Closed-walk bounds for the Γ-matrix Kitaev model on a bond-depleted square lattice, K = (3, 2, 3, 2)

Spins 3/2, each with five anticommuting Hermitian matrices Γ that square to 1, sit on an infinite square lattice with 1/5 of its bonds removed. Its 2D cell has five sites (A, B1, B2, C1, C2), and B1(−1,0) is B1 shifted by (−1,0) cells. Each cell's eight bonds form four symmetry classes:
class 1, K₁ = 3: A–B1, A–B2 (making three-site paths)
class 2, K₂ = 2: A–B1(−1,0), A–B2(−1,0) (making three-site paths)
class 3, K₃ = 3: B1–C1, B2–C2(0,−1) (making dimers)
class 4, K₄ = 2: C1–C2, C1–C2(−1,0) (making chains)
A site uses a different Γ for each of its bonds in H = Σ K ΓᵢΓⱼ. Bound the ground-state energy per site, e, without assuming a flux sector.

Bounds are rounded outwards (lower ones down, upper ones up), and any percentage after “over” down. Gaps come from the printed bounds.

Kitaev's mapping turns H into free Majorana fermions with conserved bond signs uᵢⱼ = −uⱼᵢ = ±1. For the best signs, e = −⟨|ε|⟩/2, averaged over the eigenvalues ε of Mᵢⱼ = iKuᵢⱼ. Row sums show |ε| ≤ 10. The moments μₙ = ⟨εⁿ⟩ count closed walks, and odd loops cancel against their reverses. Let w₁, w₂ be the mean product of iu around these loops, from −1 (π flux) to 1:
w₁: A–B1–A(1,0)–B2, one square a cell
w₂: A–B1–C1–C2(−1,0)–C1(−1,0)–B1(−1,0), two hexagons a cell
With ΣK² = 26 at A, 22 at B1 and 17 at C1,
  μ₂ = 104/5
  μ₄ = 3668/5 + (288/5)w₁
  μ₆ = 153272/5 + 6048w₁ + (5184/5)w₂
  μ₈ = 6988324/5 + 464832w₁ + (566784/5)w₂ + (131328/5)v
where −1 ≤ v ≤ 1 averages the five further loops a cell that 8 steps can trace.

Cauchy–Schwarz gives e ≥ −√μ₂/2 ≥ −2.2804. An even polynomial that touches t = |ε| from above at 3 and 6 uses more:
  32076 + 6075t² − 108t⁴ + t⁶ − 26244t = (t − 3)²(t − 6)²(99 + 18t + t²) ≥ 0.
Averaging gives 26244⟨|ε|⟩ ≤ 549308/5 − (864/5)w₁ + (5184/5)w₂, which is at most 555356/5, at w₁ = −1 and w₂ = 1. So e ≥ −138839/65610 > −2.1162.

For a trial sector, take u = 1 along each bond as listed, but −1 on A–B2, A–B1(−1,0) and C1(0,1)–C2(0,1), repeated by (2,0) and (1,−1). Then w₁ = −1 and w₂ = 1, and this sector has μ₄ = 676 and μ₆ = 128216/5. Hölder's inequality gives e ≤ −√(μ₂³/μ₄)/2 ≤ −1.8242, and polynomials under |ε| of degree 8, 12 and 60 give −2.0100, −2.0548 and −2.0837. An uncertified band sum is −2.0842.

Any even polynomial above |ε| on [0, 10] bounds e from below once every loop is given its worst flux. A linear program picks one of each degree, and Sturm's theorem checks it. The last two columns describe the uncertified optimum, and like the gap they use the loop relations.
degree | loop types | e ≥ | with loop relations | relative gap to −2.0837 | touches at t | w₁, w₂
2 | 0 | −2.2804 | −2.2804 | 9.4% | 4.6 | –
4 | 1 | −2.2134 | −2.2134 | 6.2% | 4.2, 10.0 | −1
6 | 2 | −2.1136 | −2.1136 | 1.4% | 2.8, 6.3 | −1, 1
8 | 5 | −2.1117 | −2.1087 | 1.2% | 2.7, 6.2, 10.0 | −1, 1
10 | 9 | −2.0977 | −2.0958 | 0.58% | 2.3, 4.8, 6.6 | −1, 1
12 | 31 | −2.0977 | −2.0945 | 0.52% | 2.2, 4.7, 6.6, 10.0 | −1, 1
14 | 76 | −2.0975 | −2.0895 | 0.28% | 1.9, 3.8, 6.0, 6.9 | −0.98, 1
The 3266 loop relations at degree 14 are among the linear inequalities that follow when two loops' signs fix that of a third.

The best lower bound is the table's entry for degree 14 with loop relations, from a separate polynomial that isn't printed. So −2.0895 ≤ e ≤ −2.0837. At degree 14 with the loop relations, w₁ ≥ −0.77 would force e ≥ −2.0833, so over 88% of those squares have π flux; and w₂ ≤ 0.81 would force e ≥ −2.0833, so over 90% of those hexagons have zero flux.